Two-sided bounds for a Dirac particle in the Tietz potential

In the continuum in three dimensions (ħ = c = 1, unit mass), the radial Dirac equations are G′ + κG/r = (1 + E − V)F and F′ − κF/r = (1 − E + V)G, with V = −0.8/(r(1 + 0.08r)²). The less singular solution is taken at r = 0. Bound the lowest level above −1 for κ = −1 (1s1/2), κ = −2 (2p3/2) and κ = 1 (2p1/2). Errors are relative to the binding energy 1 − E.

Bounds are rounded outwards (lower ones down, upper ones up). Errors come from the printed numbers.

Eliminating F shows that Q = ∫[(G′ + κG/r)²/(1 + E − V) + (1 − E + V)G²] dr vanishes on an eigenfunction. Its denominator is positive for E > −1, as V ≤ 0. Completing the square with any guess y(r) for −F/G gives Q ≥ ∫(1 + y²)(L − E)G² dr, where L = V + (1 − y² + y′ − 2κy/r)/(1 + y²). So E ≥ inf L. Since Q falls as E rises, any G with Q < 0 at a trial energy under 1 puts a level below it (Talman's minimax). Averages are taken in G². From a simple start, and with coefficients from convex optimization, each step adds the term that does best and can be rounded and proved in interval arithmetic, with near ties going to the shorter formula. A few of the others, picked by rank, are compared with it, using unrounded and uncertified optima. The tables give L at a few radii, the lower bound's error, and the time to round and prove it. Errors are measured from the middle of a validated node count's interval.

Take κ = −1 (1s1/2). As V ≥ −0.8/r, E ≥ √(1 − 0.8²) ≥ 0.600 (38%).
1. With y = 0.5, L = V + (0.75 + 1/r)/1.25 ≥ 0.6, tightest at r = ∞.
2. Adding r/(5 + r) removes 96% of the error. That gain would be 99% as large with e^(−0.2r) and 24% with r/√(0.04 + r²). With y = 0.505 − 0.09r/(5 + r), y′ + 2y/r = 1.01/r − 0.09(15 + 2r)/(5 + r)² and L ≥ 0.7061, tightest at r ≈ 0.67 and ∞.
3. Adding e^(−0.5r) removes 99% of the error. That gain would be 96% as large with r e^(−0.2r) and 35% with r/(1 + r²). With y = 0.5243 − 0.1127r/(5 + r) − 0.02418e^(−0.5r), y′ + 2y/r = 1.0486/r − 0.1127(15 + 2r)/(5 + r)² + 0.01209(r − 4)e^(−0.5r)/r and L ≥ 0.710176, tightest at r ≈ 0.42 and 2.0.
4. Adding r/√(4 + r²) removes 55% of the error. That gain would be 75% as large with r e^(−2r) and 25% with r/(2 + r). With y = 0.529 − 0.116r/(5 + r) − 0.029e^(−0.5r) − 0.00279r/√(4 + r²), y′ + 2y/r = 1.058/r − 0.116(15 + 2r)/(5 + r)² + 0.0145(r − 4)e^(−0.5r)/r − 0.00558(6 + r²)/(4 + r²)^(3/2) and L ≥ 0.710208, tightest at r ≈ 0.53 and 2.3.
A node count gives 0.71023407 < E < 0.71023409.
step | L(0.1) | L(0.52) | L(1.2) | L(2.4) | L(5) | error | time
1 | 0.726 | 0.720 | 0.712 | 0.699 | 0.678 | 38% | 9 ms
2 | 0.7394 | 0.7066 | 0.7080 | 0.7128 | 0.7172 | 1.4% | 0.1 s
3 | 0.710755 | 0.710186 | 0.710207 | 0.710191 | 0.710908 | 0.020% | 0.2 s
4 | 0.710227 | 0.710210 | 0.710227 | 0.710209 | 0.710810 | 0.0090% | 0.4 s
G = r e^(−1.1r) has ⟨V⟩ ≈ −0.76962 and ⟨1.1²/(1.74 − V)⟩ ≈ 0.50934, whose sum is below −0.26, so E ≤ 0.74 (10%). G = r^0.6 e^(−0.773r) has ⟨V⟩ ≈ −0.920698505 and ⟨(0.4/r + 0.773)²/(1.710244 − V)⟩ ≈ 0.630942374, whose sum is below −0.289756, so E ≤ 0.710244 (0.0034%). The Schrödinger equation gives about 0.7848, rest mass included, which these bounds exclude even without the node count.

Take κ = −2 (2p3/2). As V ≥ −0.8/r, E ≥ √(1 − (0.8/2)²) ≥ 0.9165 (597%).
1. With y = 0.0738 + 1.373/(10 + r), y′ + 4y/r = 0.2952/r + 1.373(40 + 3r)/(r(10 + r)²) and L ≥ 0.987956, tightest at r ≈ 4.6 and 22.
2. Adding r/(5 + r) removes 90% of the error. That gain would be 99.7% as large with r e^(−0.2r). With y = 0.0604 + 1.4832/(10 + r) + 0.011623r/(5 + r), y′ + 4y/r = 0.2416/r + 1.4832(40 + 3r)/(r(10 + r)²) + 0.011623(25 + 4r)/(5 + r)² and L ≥ 0.9880198, tightest at r ≈ 4.3 and 12.
3. Adding e^(−0.1r) removes 76% of the error. That gain would be 72% as large with r/(25 + r²). With y = 0.0681 + 1.3267/(10 + r) + 0.007447r/(5 + r) + 0.007943e^(−0.1r), y′ + 4y/r = 0.2724/r + 1.3267(40 + 3r)/(r(10 + r)²) + 0.007447(25 + 4r)/(5 + r)² + 0.0007943(40/r − 1)e^(−0.1r) and L ≥ 0.988025, tightest at r ≈ 4.5 and 12.
A node count gives 0.98802662 < E < 0.98802663.
step | L(2) | L(4.3) | L(7.8) | L(13) | L(20) | error | time
1 | 0.988654 | 0.987959 | 0.988005 | 0.988001 | 0.987966 | 0.59% | 90 ms
2 | 0.9880721 | 0.9880199 | 0.9880240 | 0.9880203 | 0.9880532 | 0.057% | 0.2 s
3 | 0.9880472 | 0.9880252 | 0.9880259 | 0.9880251 | 0.9880266 | 0.014% | 0.3 s
G = r² e^(−0.31r) has ⟨V⟩ ≈ −0.0582686 and ⟨0.31²/(1.98872 − V)⟩ ≈ 0.0469816, whose sum is below −0.01128, so E ≤ 0.98872 (5.8%). G = r^1.61 e^(−0.251r) has ⟨V⟩ ≈ −0.05975231 and ⟨(0.39/r + 0.251)²/(1.988118 − V)⟩ ≈ 0.04787015, whose sum is below −0.011882, so E ≤ 0.988118 (0.76%).

Take κ = 1 (2p1/2).
1. With y = −2 + 32r/(15(0.5 + r)), y′ − 2y/r = 4/r − 64(1 + 4r)/(15(1 + 2r)²) and L ≥ 0.965, tightest at r ≈ 2.9 and ∞.
2. Adding r/√(4 + r²) removes 76% of the error. That gain would be 93% as large with e^(−0.5r). With y = −2 + 1.75r/(0.5 + r) + 0.363r/√(4 + r²), y′ − 2y/r = 4/r − 3.5(1 + 4r)/(1 + 2r)² − 0.726(2 + r²)/(4 + r²)^(3/2) and L ≥ 0.9744, tightest at r ≈ 0.80 and 4.3.
3. Adding r/(100 + r²) removes 76% of the error. That gain would be 98% as large with r e^(−0.1r). With y = −2 + 1.81r/(0.5 + r) + 0.275r/√(4 + r²) + 0.734r/(100 + r²), y′ − 2y/r = 4/r − 3.62(1 + 4r)/(1 + 2r)² − 0.55(2 + r²)/(4 + r²)^(3/2) − 0.734(100 + 3r²)/(100 + r²)² and L ≥ 0.97665, tightest at r ≈ 1.2, 4.0 and 8.9.
A node count gives 0.977343 < E < 0.977344.
step | L(0.7) | L(2.5) | L(5.2) | L(9.1) | L(20) | error | time
1 | 1.0941 | 0.9660 | 0.9709 | 0.9763 | 0.9754 | 54% | 0.1 s
2 | 0.9753 | 0.9791 | 0.9749 | 0.9785 | 0.9802 | 13% | 0.2 s
3 | 0.98468 | 0.97737 | 0.97676 | 0.97666 | 0.97920 | 3.1% | 0.3 s
G = r² e^(−0.41r) has ⟨V⟩ ≈ −0.089458 and ⟨(3/r − 0.41)²/(1.9828 − V)⟩ ≈ 0.072244, whose sum is below −0.0172, so E ≤ 0.9828 (24%). G = r^1.06 e^(−0.258r) has ⟨V⟩ ≈ −0.1185062 and ⟨(2.06/r − 0.258)²/(1.97757 − V)⟩ ≈ 0.0960736, whose sum is below −0.02243, so E ≤ 0.97757 (1.0%).

Without the node counts, the best bounds above put E(−2) − E(−1) between 0.27778 and 0.27791, and E(1) − E(−2) between −0.0115 and −0.0104, which fixes the sign of this spin–orbit splitting.